Two-electron density-matrix bounds for 1-methylbutadiene (C₅H₈), (8e, 8o)

The model geometry is Cs, with these bond lengths in Å: C1–C2 1.33; C2–C3 1.44; C3–C4 1.33; C4–C5 1.49; C1–H1 1.08; C1–H2 1.08; C2–H3 1.08; C3–H4 1.08; C4–H5 1.08; C5–H6, C5–H8 1.09; C5–H7 1.09. Angles: C4–C3–C2 124°, C1–C2–C3 124°, C5–C4–C3 125°, H4–C3–C2 116°, H3–C2–C3 116°, H5–C4–C3 120°, H1–C1–C2 122°, H2–C1–C2 122°, H7–C5–C4 111°, H6–C5–C4 110°. Dihedrals: H6–C5–C4–C3 121°, C4–C3–C2–C1 180°, C5–C4–C3–C2 180°, H4–C3–C2–C1 0°, H3–C2–C3–C4 0°, H5–C4–C3–C2 0°, H1–C1–C2–C3 180°, H2–C1–C2–C3 0°, H7–C5–C4–C3 0°. H is the Coulomb Hamiltonian of 8 electrons in the 8 natural orbitals of a ¹A′ CASSCF/6-31G solution, with 15 inner orbitals (14 a′, 1 a″) kept full. This finite model is defined by its integrals in double precision, and its lower bounds say nothing about the continuum.

Orbitals (Cs labels; main atomic weights):
1 (a′): σ(C4–C5); C5 2p 42%, C4 2p 34%
2 (a′): σ(C2–H3); H3 1s 43%, C2 2p 40%
3 (a″): π(C–C); C3 2p 35%, C2 2p 31%, C4 2p 19%
4 (a″): π(C1–C2, C3–C4); C1 2p 35%, C4 2p 29%, C2 2p 18%
5 (a″): π*(C1–C2, C3–C4); C1 2p 34%, C4 2p 31%, C2 2p 20%
6 (a″): π*(C–C); C3 2p 34%, C2 2p 31%, C4 2p 19%
7 (a′): σ*(C2–H3); H3 1s 53%, C2 2p 26%
8 (a′): σ*(C4–C5); C5 2p 35%, C4 2p 29%, C4 2s 19%

The determinant Φ with occupations |22220000⟩ lies at −193.8854 hartree. E is H's lowest singlet eigenvalue, in millihartree (mEh) from there, and −E will be called the correlation energy. How closely does each positivity condition bound E, and what does it forbid?

Energy bounds are rounded outwards (lower ones down, upper ones up). The gaps and percentages that follow come from the printed numbers, and are rounded down where marked ≥.

⟨H⟩ is linear in the one- and two-electron density matrices (the moments), so its minimum under conditions that every state obeys is a lower bound, here certified in interval arithmetic. The minimizing moments are called the optimum. With annihilators a, occupations n = a†a and their total N, ⟨B†B⟩ ≥ 0 for any linear combination B of monomials aa (D), a†a† (Q) or a†a (G). For aaa (T1) or a†aa (T2), the three-electron terms cancel in ⟨B†B + BB†⟩ ≥ 0. The moments are spin-invariant, and obey the sum rules ⟨X(N − 8)⟩ = ⟨XS_z⟩ = 0 for X = 1 or a†a. So the 8 electrons form 10 singlet and 18 triplet pairs, as do the 8 holes. The 580 distinct moments fill blocks of these sizes.
operators | A′ | A″
D, Q, spin 0 | 20 | 16
D, Q, spin 1 | 12 | 16
G, spin 0 | 32 | 32
G, spin 1 | 32 | 32
T1, spin 1/2 | 84 | 84
T1, spin 3/2 | 28 | 28
T2, spin 1/2 | 256 | 256
T2, spin 3/2 | 112 | 112

H couples Φ by V = 125 mEh to a function with occupations |22111100⟩ that lies Δ = 965 above it, so those two alone reach about Δ/2 − √(V² + Δ²/4) = −16. Full CI (900 ¹A′ functions) gives a state Ψ with the leading weights |22220000⟩ 0.893, |22111100⟩ 0.035, |22202000⟩ 0.033, |20220020⟩ 0.0069, |22022000⟩ 0.0062, |22020200⟩ 0.0061 and occupations 1.983, 1.981, 1.934, 1.881, 0.123, 0.063, 0.019, 0.017. Ψ proves E ≤ −95.4068 and is numerically exact, so a lower bound's gap to that is its own slack. Among cheaper upper bounds, CISD (81 functions) gives −89.1, CISDT (289 functions) gives −89.4 and CISDTQ (611 functions) gives −95.276.

In the ladder, Pauli caps each spin orbital at one electron. An eigenvalue is the least value of a condition's mean square over B with coefficients of norm 1, and the last column has those below −10⁻⁵ of the next two conditions, at each optimum.
conditions | E ≥ | gap | gap over −E | seconds | eigenvalues
D | −5323 | 5227.5932 | 5479% | 0.1 | Q −3.0, G −12
D+Pauli | −3563 | 3467.5932 | 3635% | 0.1 | Q −1.0, G −6.0
DQ | −968 | 872.5932 | 915% | 0.1 | G −3.0, T1 −0.50
DG | −105.05 | 9.6432 | 10% | 0.2 | Q −0.025, T1 −0.024
DQG | −101.93 | 6.5232 | 6.8% | 0.2 | T1 −0.0071, T2 −0.011
DQG+T1 | −96.337 | 0.9302 | 0.97% | 0.6 | T2 −0.0027
DQG+T2 | −95.4856 | 0.0788 | 0.083% | 3.7 | –
DQG+T1+T2 | −95.4855 | 0.0787 | 0.082% | 4.9 | –

D alone lets orbital 1 [σ(C4–C5)] hold 3.97 electrons, and Pauli closes 34% of the D gap.

The D+Pauli optimum violates Q, for example on orbitals 1 [σ(C4–C5)] and 3 [π(C–C)]. For B = a†₁↑a†₃↑, B†B = (1−n₁↑)(1−n₃↑) = 1 − n₁↑ − n₃↑ + n₁↑n₃↑ has the rounded mean 0.000 in Ψ, but −0.766 in that optimum. In all, Q closes 75% of the D+Pauli gap. Imposing this inequality alone gives E ≥ −3542, or 0.8% of the gain from Q. All of Q on these 2 orbitals gives E ≥ −3164, or 15% of that gain.

The DQ optimum violates G, for example on orbitals 4 [π(C1–C2, C3–C4)] and 5 [π*(C1–C2, C3–C4)]. Take B₁ = a†₅↓a₄↓ and B₂ = a†₄↑a₅↑.
rounded mean of | Ψ | DQ
B₁†B₁ = n₄↓(1−n₅↓) = n₄↓ − n₄↓n₅↓ | 0.922 | −0.123
B₂†B₂ = (1−n₄↑)n₅↑ = n₅↑ − n₄↑n₅↑ | 0.043 | −0.123
B₁†B₂ = a†₄↓a₅↓a†₄↑a₅↑ = a†₄↑a†₄↓a₅↓a₅↑ | −0.179 | −0.522
The last column's −0.123 for B₁ is already impossible, and the cross term makes it worse. For B = B₁ + B₂, ⟨B†B⟩ = −0.123 − 0.123 − 2×0.522 = −1.290, against 0.607 in Ψ. In all, G closes 99.3% of the DQ gap. Imposing this 2×2 block alone gives E ≥ −958, or 1.2% of the gain from G. All of G on these 2 orbitals gives E ≥ −952, or 1.8% of that gain.

The DG optimum violates Q, for example on orbitals 1 [σ(C4–C5)], 4 [π(C1–C2, C3–C4)] and 5 [π*(C1–C2, C3–C4)]. Take B₁ = a†₅↑a†₅↓, B₂ = a†₄↑a†₄↓ and B₃ = a†₁↑a†₁↓.
rounded mean of | Ψ | DG
B₁†B₁ = (1−n₅↑)(1−n₅↓) = 1 − n₅↑ − n₅↓ + n₅↑n₅↓ | 0.919 | 0.922
B₂†B₂ = (1−n₄↑)(1−n₄↓) = 1 − n₄↑ − n₄↓ + n₄↑n₄↓ | 0.040 | 0.045
B₃†B₃ = (1−n₁↑)(1−n₁↓) = 1 − n₁↑ − n₁↓ + n₁↑n₁↓ | 0.007 | 0.009
B₁†B₂ = a₅↓a₅↑a†₄↑a†₄↓ = a†₄↑a†₄↓a₅↓a₅↑ | −0.179 | −0.201
B₁†B₃ = a₅↓a₅↑a†₁↑a†₁↓ = a†₁↑a†₁↓a₅↓a₅↑ | −0.007 | −0.039
B₂†B₃ = a₄↓a₄↑a†₁↑a†₁↓ = a†₁↑a†₁↓a₄↓a₄↑ | 0.002 | −0.005
For B = B₁ + 3B₂ + 3B₃, the last column gives ⟨B†B⟩ = 0.922 + 9×0.045 + 9×0.009 − 6×0.201 − 6×0.039 − 18×0.005 = −0.122, against 0.262 in Ψ. In all, Q closes 32% of the DG gap. Imposing this 3×3 block alone gives E ≥ −105.02, or 1.0% of the gain from Q. All of Q on these 3 orbitals gives E ≥ −105.02, or 1.0% of that gain.

The DQG optimum violates T1, for example on orbitals 3 [π(C–C)], 5 [π*(C1–C2, C3–C4)] and 6 [π*(C–C)]. Take B₁ = a₆↓a₅↑a₃↑ and B₂ = a₆↑a₅↑a₃↓ (braces are anticommutators).
rounded mean of | Ψ | DQG
{B₁†, B₁} = n₃↑n₅↑n₆↓ + (1−n₃↑)(1−n₅↑)(1−n₆↓) = 1 − n₃↑ − n₅↑ − n₆↓ + n₃↑n₅↑ + n₃↑n₆↓ + n₅↑n₆↓ | 0.0135 | 0.0047
{B₂†, B₂} = n₃↓n₅↑n₆↑ + (1−n₃↓)(1−n₅↑)(1−n₆↑) | 0.0018 | 0.0005
{B₁†, B₂} = [n₅↑ + (1−n₅↑)]a†₃↑a†₆↓a₆↑a₃↓ = a†₃↑a†₆↓a₆↑a₃↓ | 0.0037 | 0.0056
In the last column the cross term's size exceeds the Cauchy–Schwarz limit √(0.0047×0.0005) = 0.0015. For B = B₁ − B₂, ⟨B†B + BB†⟩ = 0.0047 + 0.0005 − 2×0.0056 = −0.0060, against 0.0079 in Ψ. In all, T1 closes 86% of the DQG gap. Imposing this 2×2 block alone gives E ≥ −101.80, or 2.3% of the gain from T1. All of T1 on these 3 orbitals gives E ≥ −101.75, or 3.2% of that gain.

The DQG optimum violates T2, for example on orbitals 3 [π(C–C)], 5 [π*(C1–C2, C3–C4)] and 6 [π*(C–C)]. Take B₁ = a†₃↓a₅↑a₃↑ and B₂ = a†₆↓a₆↑a₅↑.
rounded mean of | Ψ | DQG
{B₁†, B₁} = n₃↑(1−n₃↓)n₅↑ + (1−n₃↑)n₃↓(1−n₅↑) = n₃↓ − n₃↑n₃↓ + n₃↑n₅↑ − n₃↓n₅↑ | 0.0137 | 0.0038
{B₂†, B₂} = n₅↑n₆↑(1−n₆↓) + (1−n₅↑)(1−n₆↑)n₆↓ | 0.0021 | 0.0005
{B₁†, B₂} = −[n₅↑ + (1−n₅↑)]a†₃↑a†₆↓a₆↑a₃↓ = −a†₃↑a†₆↓a₆↑a₃↓ | −0.0037 | −0.0056
In the last column the cross term's size exceeds the Cauchy–Schwarz limit √(0.0038×0.0005) = 0.0014. For B = B₁ + B₂, ⟨B†B + BB†⟩ = 0.0038 + 0.0005 − 2×0.0056 = −0.0069, against 0.0084 in Ψ. In all, T2 closes 99% of the DQG gap. Imposing this 2×2 block alone gives E ≥ −101.73, or 3.1% of the gain from T2. All of T2 on these 3 orbitals gives E ≥ −101.43, or 7.8% of that gain.

T2 closes 92% of the DQG+T1 gap. Its eigenvalue −0.0027 at that optimum belongs to B = 0.53 n₈↑a₁↑ + 0.48 n₈↓a₁↑ − 0.32 n₁↓a₁↑ − 0.21 a†₄↑a₅↑a₁↑ + 0.20 n₂↑a₁↑ + …

The optima's moments, here and above, are uncertified. In this selection, n with no arrow counts both spins, and S is an orbital's spin.
rounded mean of | Ψ | DQG+T1+T2 | DQG+T1 | DQG | DQ
n₁ | 1.983 | 1.983 | 1.982 | 1.981 | 1.000
n₂ | 1.981 | 1.981 | 1.980 | 1.979 | 1.000
n₃ | 1.934 | 1.934 | 1.934 | 1.931 | 1.000
n₄ | 1.881 | 1.881 | 1.880 | 1.872 | 1.000
n₅ | 0.123 | 0.123 | 0.125 | 0.129 | 1.000
n₆ | 0.063 | 0.063 | 0.063 | 0.068 | 1.000
n₇ | 0.019 | 0.019 | 0.019 | 0.021 | 1.000
n₈ | 0.017 | 0.017 | 0.017 | 0.019 | 1.000
a†₅↑a†₅↓a₄↓a₄↑ | −0.179 | −0.179 | −0.180 | −0.196 | −0.522
a†₇↑a†₇↓a₂↓a₂↑ | −0.087 | −0.088 | −0.088 | −0.091 | −0.019
a†₆↑a†₆↓a₃↓a₃↑ | −0.082 | −0.082 | −0.084 | −0.114 | −0.150
S₅·S₆ | −0.025 | −0.025 | −0.025 | −0.017 | 0.208
S₃·S₄ | −0.025 | −0.025 | −0.024 | −0.016 | 0.297

So −95.4855 ≤ E ≤ −95.4068. CISD provably holds at least 89.1/101.93 ≥ 87.4% of the correlation energy by DQG, and 89.1/95.4855 ≥ 93.3% by DQG+T1+T2.